Raising a lower bound with cutting planes, one fixed square at a time: 7 electrons in 5 orbitals of the radical C[N]N

The radical CH₅N₂ (SMILES C[N]N, with its heavy atoms numbered from the left). Bond lengths in Å: N2–N3 1.34. We keep 7 electrons in 5 localized ROHF/cc-pVDZ orbitals of the doublet, and freeze the other 18. Filled in the mean field: 1 = σ(N2–N3), 2 = sp(N2), 3 = π(N2–N3). Half filled: 4 = π*(N2–N3). Empty: 5 = σ*(N2–N3).

Let a_p and b_p remove an up and a down electron from orbital p, and E_pq = a_p†a_q + b_p†b_q. Then H = Σ h_pq E_pq + ½ Σ (pq|rs) (E_pq E_rs − δ_qr E_ps) is defined by these rounded integrals, with h_pq = h_qp and (pq|rs) = (qp|rs) = (rs|pq). Any others are set to zero. That can drop small repulsion integrals, apart from their mean field, which we add to h. With that and the rounding, this H is only a model of the active space. Energies are in millihartree.
h11 = −4308, h22 = −3523, h33 = −3217, h44 = −3188, h55 = −3207, h12 = −212, h13 = 63, h14 = −60, h15 = −139, h23 = 31, h24 = 2, h25 = −141, h34 = −179, h35 = 129, h45 = −28
(11|11) = 810, (11|22) = 493, (11|33) = 560, (11|44) = 522, (11|55) = 733, (22|22) = 765, (22|33) = 348, (22|44) = 570, (22|55) = 539, (33|33) = 600, (33|44) = 411, (33|55) = 541, (44|44) = 578, (44|55) = 546, (55|55) = 733
(12|12) = 23, (13|13) = 58, (14|14) = 24, (15|15) = 181, (23|23) = 10, (24|24) = 71, (25|25) = 42, (34|34) = 85, (35|35) = 35, (45|45) = 32
(11|12) = 20, (11|13) = −16, (11|14) = 13, (11|15) = −15, (11|25) = 54, (11|35) = −29, (22|12) = 24, (22|13) = −26, (22|14) = 17, (22|15) = 129, (22|25) = −12, (22|34) = 104, (22|35) = −35, (22|45) = 12, (33|13) = 23, (33|14) = −13, (33|15) = −89, (33|25) = 36, (33|34) = −85, (44|12) = 15, (44|13) = −19, (44|14) = 12, (44|15) = 95, (44|34) = 80, (44|35) = −29, (55|12) = 15, (55|13) = −24, (55|14) = 10, (55|15) = 12, (55|25) = 37, (55|34) = 13, (55|35) = −21
(12|15) = 19, (12|25) = 24, (13|15) = −27, (13|24) = 19, (13|34) = −28, (13|35) = −14, (13|45) = 25, (14|15) = 12, (14|24) = 18, (14|35) = 11, (14|45) = 21, (15|25) = −10, (15|34) = 88, (15|35) = −28, (23|24) = 24, (24|45) = 19, (34|35) = −20

E₀ is the lowest energy of this finite-basis H for 7 electrons with total spin 1/2. ⟨H⟩ is linear in the moments γ_pq = ⟨E_pq⟩ and Γ(pq|rs) = ⟨E_pq E_rs⟩ − δ_qr γ_ps, the spin-free one- and two-electron reduced density matrices (RDMs). As H is real, we can take the state to be real, with γ_pq = γ_qp and Γ(pq|rs) = Γ(rs|pq) = Γ(qp|sr). Minimizing ⟨H⟩ over all values of the moments that meet a chosen set of necessary conditions is a semidefinite program, and gives a lower bound (the variational 2-RDM method, or bootstrap).

Our operators are the excitations E_pq, the triplet excitations M_pq = √6 b_p†a_q, the singlet pairs S_pq = b_q a_p + b_p a_q, the triplet pairs T_pq = √6 a_q a_p, the hole pairs S† and T†, and c_p = √2 a_p and c†. The square roots only clear fractions. Averaging a state over all directions of its spin leaves γ and Γ unchanged, so we always do so, for trial states too. Then γ and Γ determine the averages of our operators' products. Normal ordering gives
⟨S_pq†S_rs⟩ = Γ(pr|qs) + Γ(ps|qr)
⟨T_pq†T_rs⟩ = Γ(pr|qs) − Γ(ps|qr)
For holes, add 2δ_pq w_rs + 2δ_rs w_pq − δ_ps w_rq − δ_rq w_ps to each Γ(pq|rs), where w = δ − γ.

The N-representability conditions that we impose are:
- Sum rules, two for the number of electrons and one for the total spin: Σ γ_pp = 7, Σ_r Γ(pq|rr) = 6γ_pq and Σ Γ(pq|qp) = −12.
- Box bounds: 0 ≤ γ_pp ≤ 2, 0 ≤ Γ(pp|qq) ≤ 4, and any other γ is within ±1 and Γ within ±2.
- ⟨A†A⟩ ≥ 0 for each single operator A above.
- The square O†O has ⟨O†O⟩ ≥ 0 for every real combination O of the operators in a chosen basis, so that their moment matrix ⟨A†B⟩ is positive semidefinite. It has a block for each type of operator, and the constant 1 counts as type E. Complete blocks give the P (S, T), Q (S†, T†) and G (E, M) conditions.

This H is small enough to diagonalize, so we do that first. To make a trial state, we take the main kets of the exact lowest state, and optimize and round their amplitudes. This trial state, which we don't normalize, gives an upper bound. In its kets, pq creates the singlet pair a_p†b_q† + a_q†b_p†, pp creates a_p†b_p†, and a lone p creates a_p†.
ψ = 200|11 22 33 4⟩ − 15|22 33 55 4⟩ − 10|11 22 44 3⟩ + 9|15 22 44 3⟩ − 5|11 33 55 4⟩ − 4|11 22 55 4⟩ + 4|22 33 45 1⟩ − 3|11 22 44 5⟩ − 3|11 24 33 5⟩ − 3|12 33 55 4⟩ − 3|13 22 55 4⟩ − 2|11 25 44 3⟩ − 2|13 22 44 5⟩ + |15 22 33 4⟩
Its energy is U ≈ −14887.475, and its correlation energy, counted from its first ket, is 26. The orbitals hold 1.98, 2.00, 1.99, 1.01 and 0.02 electrons. By the gap we mean U minus the lower bound, and by a gain or loss a rise or fall of the lower bound. We also solve with complete blocks beforehand, and use that bound and E₀ to judge our progress and decide when to stop.

We start with these operators in the basis:
Complete blocks: E, M
The bound is then −14912.25.

Instead of enlarging the basis, we now add cutting planes: single conditions ⟨O†O⟩ ≥ 0, in which O has up to 4 terms with fixed coefficients. The most violated cut on a few operators is the lowest eigenvector of their moment matrix at the minimizer. We also try 1 − θ times that matrix plus θ times the trial state's, which favours an O that nearly annihilates ψ. The eigenvectors are scaled and rounded to integers.

If the square averages to −v at the minimizer and to s in ψ, then moving the minimizer a fraction v/(v + s) of the way to ψ satisfies the cut. So its gain has the ceiling gap × v/(v + s). At each step we search all the operators, in the basis or not, for small sets that give a violated cut, and shortlist up to ten by cheap estimates that use ψ. We make their cuts for θ = 0, 0.5, 0.8 and 0.95, and discard any that the minimizer satisfies. We try the rest by solving again, and keep the best. Those that we show or work through are picked afterwards: the winner, and a random sample that favours cuts from the same set. Choices are made before rounding, and ties or very near ties are broken arbitrarily. Gains, losses and computed bounds follow from the rounded gaps, so a very small gain or loss shows as zero. Moments, matrix entries, weights and other diagnostics are each rounded from unrounded values, so they can disagree in the last digits, or show as zero when small. Numbers are computed in floating point unless they are called proved. Proved bounds are rounded outwards, and the windows between them come from the printed numbers, as do percentages. By the minimizer we mean the optimal moments, taken near their analytic centre if they aren't unique.

The dual solution is a certificate: it writes ⟨H⟩ as the bound plus nonnegative terms, such as weighted squares. A term's slack is its value in ψ, so the slacks add up to the gap and show where the bound, or ψ, falls short. In a tight certificate, an operator's square can therefore have a large weight only if the operator nearly annihilates ψ. A certificate's split into squares isn't unique, so squares that we quote in different places can come from different splits.

Step 1. The gap is 24.77. We try 13 cuts, and show 5.
Slack in each block or other part of the certificate, leaving out any that rounds to zero: single operators 0.7, E 14.8, M 9.3.
Terms with most slack, taking at most one from each block: the square of E34 − 0.83 E33 + 0.53 E15 + 2.54 + … with weight 174 has 7; the square of M24 + 0.47 M45 + 0.37 M14 + 0.36 M35 + … with weight 28 has 3.1.
The minimizer has Γ(34|34) = −0.17 (0.00 in ψ; coefficient 85 in ⟨H⟩, counting every term with this moment) and Γ(24|24) = −0.17 (0.00 in ψ; coefficient 71 in ⟨H⟩). For A = S22†, B = S33† and C = S44†,
⟨A†A⟩ = 4 − 4γ22 + 2Γ(22|22) = 0
⟨A†B⟩ = 2Γ(23|23) = −0.04, ⟨B†B⟩ = 4 − 4γ33 + 2Γ(33|33) = 0
⟨A†C⟩ = 2Γ(24|24) = −0.33, ⟨B†C⟩ = 2Γ(34|34) = −0.35, ⟨C†C⟩ = 4 − 4γ44 + 2Γ(44|44) = 0
In ψ, these entries are 0.002; 0.002, 0.00; 0, 0, 0.
θ | O | ⟨O†O⟩ | in ψ | ceiling | gain
0 | A + B + C | −1.4 | 0.01 | 24.6 | 13.82
0.95 | 2C + A + B | −2.8 | 0.01 | 24.7 | 13.70
0.5 | 16 S22† + S55† | −6.0 | 1.4 | 20.1 | 1.33
0.95 | S33† − S34† | −0.086 | 0.0031 | 23.9 | 2.76
0.8 | S33† + S44† | −0.69 | 0.002 | 24.7 | 7.39
We keep the square of S22† + S33† + S44†. Since S33† puts an electron into the nearly full π(N2–N3), it nearly annihilates ψ, and its square averages to only 0.0025 there.

Step 2. The gap is 10.95. We try 13 cuts, and show 4.
The minimizer has Γ(34|34) = −0.04 (0.00 in ψ; coefficient 85 in ⟨H⟩) and γ44 = 1.029 (1.008 in ψ). For A = S33† and B = S44†,
⟨A†A⟩ = 4 − 4γ33 + 2Γ(33|33) = 0
⟨A†B⟩ = 2Γ(34|34) = −0.074, ⟨B†B⟩ = 4 − 4γ44 + 2Γ(44|44) = 0.01
In ψ, these entries are 0.002; 0, 0.
θ | O | ⟨O†O⟩ | in ψ | ceiling | gain
0 | A + B | −0.14 | 0.002 | 10.8 | 0.19
0 | S11† + S44† | −0.33 | 0.022 | 10.3 | 0.62
0.5 | 11 S11† + S55† | −2.3 | 0.13 | 10.4 | 0.68
0 | S33† − S34† | −0.073 | 0.0031 | 10.5 | 1.03
We keep the square of S33† − S34†. Since S34† puts an electron into the nearly full π(N2–N3), it nearly annihilates ψ, and its square averages to only 0.0006 there.

Step 3. The gap is 9.92. We try 18 cuts, and show 7.
Terms with most slack: the square of E45 + 0.76 E15 + 0.7 E24 + 1.65 + … with weight 67 has 1.6; the square of M45 + 0.68 M15 + 0.67 M25 + 0.61 M35 + … with weight 32 has 1.5.
The minimizer has Γ(22|22) = 1.978 (1.997 in ψ) and Γ(25|25) = −0.13 (−0.05 in ψ; coefficient 42 in ⟨H⟩). For A = S22† and B = S55†,
⟨A†A⟩ = 4 − 4γ22 + 2Γ(22|22) = 0
⟨A†B⟩ = 2Γ(25|25) = −0.268, ⟨B†B⟩ = 4 − 4γ55 + 2Γ(55|55) = 3.92
In ψ, these entries are 0.00246; −0.0984, 3.94.
θ | O | ⟨O†O⟩ | in ψ | ceiling | gain
0 | 12A + B | −2.5 | 1.9 | 5.6 | 0.55
0.5 | 18A + B | −5.7 | 1.2 | 8.2 | 0.79
0.8 | 25A + B | −9.5 | 0.56 | 9.4 | 0.66
0.95 | 34A + B | −14 | 0.1 | 9.8 | 0.48
0 | 10 S55 + 8 S44 + S11 + S22 | −10 | 5.1 | 6.6 | 0.24
0 | S11† + S44† | −0.37 | 0.022 | 9.4 | 0.70
0.8 | 3 T34† + 2 T15† + T14† | −0.19 | 0.011 | 9.4 | 0.40
We keep the square of 18 S22† + S55†. To see why S22† and S55† go together, note that S22†|11 33 55 4⟩ = S55†|11 22 33 4⟩. These kets have amplitudes −5 and 200 in ψ, so they cancel in S22† + 0.025 S55†. Its square averages to 0.000006 in ψ, against 0.0025 for S22† alone.

Step 4. The gap is 9.13. We try 20 cuts, and show 5.
The minimizer has γ44 = 1.013 (1.008 in ψ) and γ12 = 0.0056 (0.0036 in ψ; coefficient −424 in ⟨H⟩). For A = T24† and B = T14†,
⟨A†A⟩ = 6 − 3γ22 − 3γ44 + Γ(22|44) − Γ(24|42) = 0
⟨A†B⟩ = −3γ12 + Γ(12|44) − Γ(14|42) = −0.0174, ⟨B†B⟩ = 6 − 3γ11 − 3γ44 + Γ(11|44) − Γ(14|41) = 0.0263
In ψ, these entries are 0.0025; −0.0044, 0.019.
θ | O | ⟨O†O⟩ | in ψ | ceiling | gain
0 | 2A + B | −0.043 | 0.011 | 7.3 | 0.37
0.8 | 3A + B | −0.078 | 0.015 | 7.7 | 0.48
0.95 | 3 S44† + S11† | −1.0 | 0.02 | 9.0 | 0.64
0 | 10 S11† + S55† | −2.0 | 0.26 | 8.1 | 0.60
0 | 12 S24† + S45† | −0.65 | 0.53 | 5.0 | 0.15
We keep the square of 3 S44† + S11†.

Step 5. The gap is 8.49. We try 15 cuts, and show 4.
The minimizer has Γ(14|24) = −0.05 (0.00 in ψ; coefficient 36 in ⟨H⟩). For A = S12† and B = S44†,
⟨A†A⟩ = 2 − γ11 − γ22 + Γ(11|22) + Γ(12|21) = 0.01
⟨A†B⟩ = 2Γ(14|24) = −0.11, ⟨B†B⟩ = 4 − 4γ44 + 2Γ(44|44) = 0.00
In ψ, these entries are 0.001; 0, 0.
θ | O | ⟨O†O⟩ | in ψ | ceiling | gain
0 | A + B | −0.21 | 0.001 | 8.4 | 0.43
0.8 | 11 S55 + 6 S44 + S11 | −7.8 | 2.2 | 6.6 | 0.17
0.5 | 11 S11† + S55† | −2.3 | 0.13 | 8.0 | 0.51
0.95 | 3 T24† + T14† | −0.084 | 0.015 | 7.2 | 0.47
We keep the square of 11 S11† + S55†. Note that S11†|22 33 55 4⟩ = S55†|11 22 33 4⟩. These kets have amplitudes −15 and 200 in ψ, so they cancel in S11† + 0.075 S55†. Its square averages to 0.00006 in ψ, against 0.022 for S11† alone.

Step 6. The gap is 7.98. We try 21 cuts, and show 7.
The minimizer has Γ(25|25) = −0.10 (−0.05 in ψ; coefficient 42 in ⟨H⟩) and Γ(35|35) = −0.08 (−0.04 in ψ; coefficient 35 in ⟨H⟩). For A = S11†, B = S22†, C = S33† and D = S55†,
⟨A†A⟩ = 4 − 4γ11 + 2Γ(11|11) = 0.030
⟨A†B⟩ = 2Γ(12|12) = 0.001, ⟨B†B⟩ = 4 − 4γ22 + 2Γ(22|22) = 0.011
⟨A†C⟩ = 2Γ(13|13) = −0.003, ⟨B†C⟩ = 2Γ(23|23) = 0.001, ⟨C†C⟩ = 4 − 4γ33 + 2Γ(33|33) = 0.010
⟨A†D⟩ = 2Γ(15|15) = −0.344, ⟨B†D⟩ = 2Γ(25|25) = −0.21, ⟨C†D⟩ = 2Γ(35|35) = −0.16, ⟨D†D⟩ = 4 − 4γ55 + 2Γ(55|55) = 3.92
In ψ, these entries are 0.022; 0.0074, 0.0025; 0.0059, 0.002, 0.0025; −0.295, −0.098, −0.079, 3.94.
θ | O | ⟨O†O⟩ | in ψ | ceiling | gain
0 | 6A + 5B + 5C + D | −2.4 | 0.45 | 6.7 | 0.60
0.5 | 7A + 6B + 5C + D | −3.0 | 0.23 | 7.4 | 0.64
0.8 | 8A + 6B + 5C + D | −3.2 | 0.12 | 7.7 | 0.64
0.95 | 9A + 7B + 5C + D | −3.7 | 0.04 | 7.9 | 0.59
0.5 | 10 S55 + 7 S44 + S11 | −7.3 | 2.6 | 5.9 | 0.15
0.8 | 10 S11† + 8 S33† + S55† | −2.5 | 0.10 | 7.7 | 0.27
0 | 9 S13† + S45† | −0.56 | 0.24 | 5.6 | 0.20
We keep the square of 7 S11† + 6 S22† + 5 S33† + S55†.

Step 7. The gap is 7.34. We try 19 cuts, and show 8.
Terms with most slack: the square of E45 + 0.69 E24 + 0.55 E14 + 0.71 + … with weight 84 has 1.4; the square of M45 − 0.59 M23 + 0.42 M24 − 0.41 M32 + … with weight 36 has 1.0.
The minimizer has γ44 = 1.016 (1.008 in ψ) and Γ(24|45) = −0.060 (−0.030 in ψ; coefficient 38 in ⟨H⟩). For A = S24† and B = S45†,
⟨A†A⟩ = 2 − γ22 − γ44 + Γ(22|44) + Γ(24|42) = 0
⟨A†B⟩ = −γ25 + Γ(24|45) + Γ(25|44) = −0.059, ⟨B†B⟩ = 2 − γ44 − γ55 + Γ(44|55) + Γ(45|54) = 0.98
In ψ, these entries are 0.00172; −0.02936, 0.985.
θ | O | ⟨O†O⟩ | in ψ | ceiling | gain
0 | 14A + B | −0.67 | 0.50 | 4.2 | 0.10
0.5 | 18A + B | −1.1 | 0.49 | 5.1 | 0.16
0.8 | 23A + B | −1.7 | 0.54 | 5.6 | 0.20
0.95 | 26A + B | −2.1 | 0.62 | 5.7 | 0.21
0.8 | S12† + S44† | −0.15 | 0.001 | 7.3 | 0.23
0.8 | 12 S13† + S45† | −1.2 | 0.18 | 6.4 | 0.34
0.5 | 22 T24† − 11 T13† + 9 T14† + T45† | −7.1 | 1.3 | 6.2 | 0.22
0 | 2 T24† + T14† | −0.040 | 0.011 | 5.8 | 0.22
We keep the square of 12 S13† + S45†. Note that S13†|15 22 44 3⟩ = −S45†|11 22 33 4⟩ and S13†|13 22 44 5⟩ = 2 S45†|11 22 33 4⟩. In ψ, |15 22 44 3⟩, |13 22 44 5⟩ and |11 22 33 4⟩ have amplitudes 9, −2 and 200, so they cancel in S13† + 0.065 S45†. Its square averages to 0.00089 in ψ, against 0.0050 for S13† alone.

Step 8. The gap is 7.00. We try 20 cuts, and show 5.
The minimizer has γ44 = 1.016 (1.008 in ψ). For A = T24† and B = T14†,
⟨A†A⟩ = 6 − 3γ22 − 3γ44 + Γ(22|44) − Γ(24|42) = 0
⟨A†B⟩ = −3γ12 + Γ(12|44) − Γ(14|42) = −0.0169, ⟨B†B⟩ = 6 − 3γ11 − 3γ44 + Γ(11|44) − Γ(14|41) = 0.0265
In ψ, these entries are 0.0025; −0.0044, 0.019.
θ | O | ⟨O†O⟩ | in ψ | ceiling | gain
0 | 2A + B | −0.041 | 0.011 | 5.5 | 0.20
0.8 | 3A + B | −0.075 | 0.015 | 5.8 | 0.24
0.8 | 11 S55 + 5 S44 + S11 | −5.4 | 1.8 | 5.3 | 0.13
0 | 7 S14† − 7 S33† + 5 S22† + S45† | −1.7 | 0.63 | 5.1 | 0.15
0.5 | 16 T24† − 13 T13† + 7 T14† + T45† | −6.6 | 0.78 | 6.3 | 0.33
We keep the square of 16 T24† − 13 T13† + 7 T14† + T45†.

Step 9. The gap is 6.67. We try 12 cuts, and show 5.
Slack by part: single operators 0.5, E 3.2, M 2.2, cuts 0.8.
The minimizer has Γ(22|22) = 1.984 (1.997 in ψ) and Γ(23|23) = 0.006 (0.001 in ψ; coefficient 10 in ⟨H⟩). For A = S22†, B = S33† and C = S34†,
⟨A†A⟩ = 4 − 4γ22 + 2Γ(22|22) = 0.006
⟨A†B⟩ = 2Γ(23|23) = 0.013, ⟨B†B⟩ = 4 − 4γ33 + 2Γ(33|33) = 0.009
⟨A†C⟩ = 2Γ(23|24) = −0.005, ⟨B†C⟩ = −2γ34 + 2Γ(33|34) = 0.006, ⟨C†C⟩ = 2 − γ33 − γ44 + Γ(33|44) + Γ(34|43) = 0.004
In ψ, these entries are 0.0025; 0.002, 0.0025; 0, 0, 0.0006.
θ | O | ⟨O†O⟩ | in ψ | ceiling | gain
0 | A − B + C | −0.029 | 0.0016 | 6.3 | 0.17
0.8 | 11 S55 + 5 S44 + S11 | −6.0 | 1.8 | 5.1 | 0.15
0 | S12† + S44† | −0.18 | 0.001 | 6.6 | 0.33
0.5 | 10 S33† − 8 S22† − 7 S14† − S45† | −2.9 | 0.53 | 5.6 | 0.16
0 | S34† + S44† | −0.017 | 0.0006 | 6.4 | 0.08
We keep the square of S12† + S44†.

Step 10. The gap is 6.34. We try 22 cuts, and show 8.
The minimizer has Γ(45|45) = −0.04 (0.00 in ψ; coefficient 32 in ⟨H⟩). For A = S55, B = S44 and C = S11,
⟨A†A⟩ = 2Γ(55|55) = 0.0482
⟨A†B⟩ = 2Γ(45|45) = −0.0899, ⟨B†B⟩ = 2Γ(44|44) = 0.0665
⟨A†C⟩ = 2Γ(15|15) = −0.334, ⟨B†C⟩ = 2Γ(14|14) = −0.007, ⟨C†C⟩ = 2Γ(11|11) = 3.94
In ψ, these entries are 0.0297; 0, 0.0318; −0.295, 0, 3.95.
θ | O | ⟨O†O⟩ | in ψ | ceiling | gain
0 | 9A + 7B + C | −6.3 | 2.6 | 4.5 | 0.13
0.5 | 10A + 7B + C | −7.3 | 2.6 | 4.7 | 0.15
0.8 | 11A + 5B + C | −5.9 | 1.8 | 4.9 | 0.16
0.95 | 12A + 2B + C | −1.2 | 1.3 | 3.0 | 0.03
0.8 | 20 S14† + S45† | −1.1 | 2.5 | 1.94 | 0.09
0.95 | 29 S22† + 29 S44† + S55† | −71 | 0.3 | 6.3 | 0.07
0.8 | 3 T34† − 2 T12† + 2 T15† + T14† | −0.13 | 0.011 | 5.8 | 0.10
0.5 | 2 T15† + T25† | −0.022 | 0.010 | 4.4 | 0.10
We keep the square of 11 S55 + 5 S44 + S11. Note that S55|22 33 55 4⟩ = S11|11 22 33 4⟩. These kets have amplitudes −15 and 200 in ψ, so they cancel in S55 + 0.075 S11. Its square averages to 0.0077 in ψ, against 0.030 for S55 alone.

Step 11. The gap is 6.18. We try 17 cuts, and show 7.
The minimizer has γ44 = 1.018 (1.008 in ψ) and Γ(24|45) = −0.060 (−0.030 in ψ; coefficient 38 in ⟨H⟩). For A = S24† and B = S45†,
⟨A†A⟩ = 2 − γ22 − γ44 + Γ(22|44) + Γ(24|42) = 0
⟨A†B⟩ = −γ25 + Γ(24|45) + Γ(25|44) = −0.0597, ⟨B†B⟩ = 2 − γ44 − γ55 + Γ(44|55) + Γ(45|54) = 0.98
In ψ, these entries are 0.00172; −0.02936, 0.985.
θ | O | ⟨O†O⟩ | in ψ | ceiling | gain
0 | 14A + B | −0.69 | 0.50 | 3.6 | 0.13
0.5 | 18A + B | −1.2 | 0.49 | 4.4 | 0.22
0.8 | 23A + B | −1.8 | 0.54 | 4.8 | 0.24
0.95 | 26A + B | −2.1 | 0.62 | 4.8 | 0.24
0.5 | S14† − S35† | −0.0057 | 0.0031 | 4.0 | 0.10
0.8 | S22† + S44† | −0.060 | 0.0025 | 5.9 | 0.04
0.5 | 2 T15† + T25† | −0.025 | 0.010 | 4.4 | 0.13
We keep the square of 23 S24† + S45†. Note that S24†|11 24 33 5⟩ = 2 S45†|11 22 33 4⟩. These kets have amplitudes −3 and 200 in ψ, so they cancel in S24† + 0.03 S45†. Its square averages to 0.00085 in ψ, against 0.0017 for S24† alone.

Steps 12 to 17, showing only what we keep:
step | gap | θ | O | ⟨O†O⟩ | in ψ | ceiling | gain
12 | 5.94 | 0 | 3 S14† − 2 S35† | −0.044 | 0.030 | 3.5 | 0.19
13 | 5.75 | 0.95 | 2 S44† + S22† | −0.26 | 0.002 | 5.7 | 0.18
14 | 5.57 | 0.95 | 3 S34† + 2 S22† − 2 S33† + S15† | −0.25 | 0.007 | 5.4 | 0.44
15 | 5.13 | 0.5 | 11 S44† + 9 S33† + 7 S11† + S55† | −4.2 | 0.42 | 4.7 | 0.26
16 | 4.87 | 0.95 | 3 S22† + 3 S44† − S11† | −0.15 | 0 | 4.9 | 0.21
17 | 4.66 | 0 | 2 T15† + T25† | −0.019 | 0.010 | 3.1 | 0.13

With 17 cuts, the bound is −14892.01 and the gap is 4.53. We stop here to keep the program small. These are the cuts' weights in the final certificate, and what each is now worth:
step | gain when added | weight now | loss if removed now
1 | 13.82 | 0 | 0.00
2 | 1.03 | 30 | 0.41
3 | 0.79 | 0.18 | 0.27
4 | 0.64 | 0.15 | 0.00
5 | 0.51 | 0.12 | 0.01
6 | 0.64 | 0.59 | 1.05
7 | 0.34 | 0.71 | 0.46
8 | 0.33 | 0.10 | 0.23
9 | 0.33 | 7.1 | 0.90
10 | 0.16 | 0.075 | 0.33
11 | 0.24 | 0.23 | 0.32
12 | 0.19 | 6.7 | 0.18
13 | 0.18 | 0 | 0.00
14 | 0.44 | 3.0 | 0.30
15 | 0.26 | 0.14 | 0.47
16 | 0.21 | 1.9 | 0.22
17 | 0.13 | 13 | 0.13
Putting the cuts' terms into the basis instead (22 more operators), so that the solver can choose the coefficients, leaves a gap of 2.904.

Completing every block, which gives all of P, Q and G, would leave a gap of 2.306. Adding the T1 and T2 conditions as well, ⟨O†O + OO†⟩ ≥ 0 for every cubic O, would leave 0.467.

The sum-of-squares certificate for the conditions that we chose, rounded to rational numbers and verified in exact arithmetic, proves E₀ ≥ −14892.01.

With the trial state, we have proved −14892.01 ≤ E₀ ≤ −14887.47, a window of 4.54, or 17% of ψ's correlation energy. Our earlier diagonalization gave E₀ ≈ −14887.83, so the lower bound is off by 4.18 and the upper by 0.36.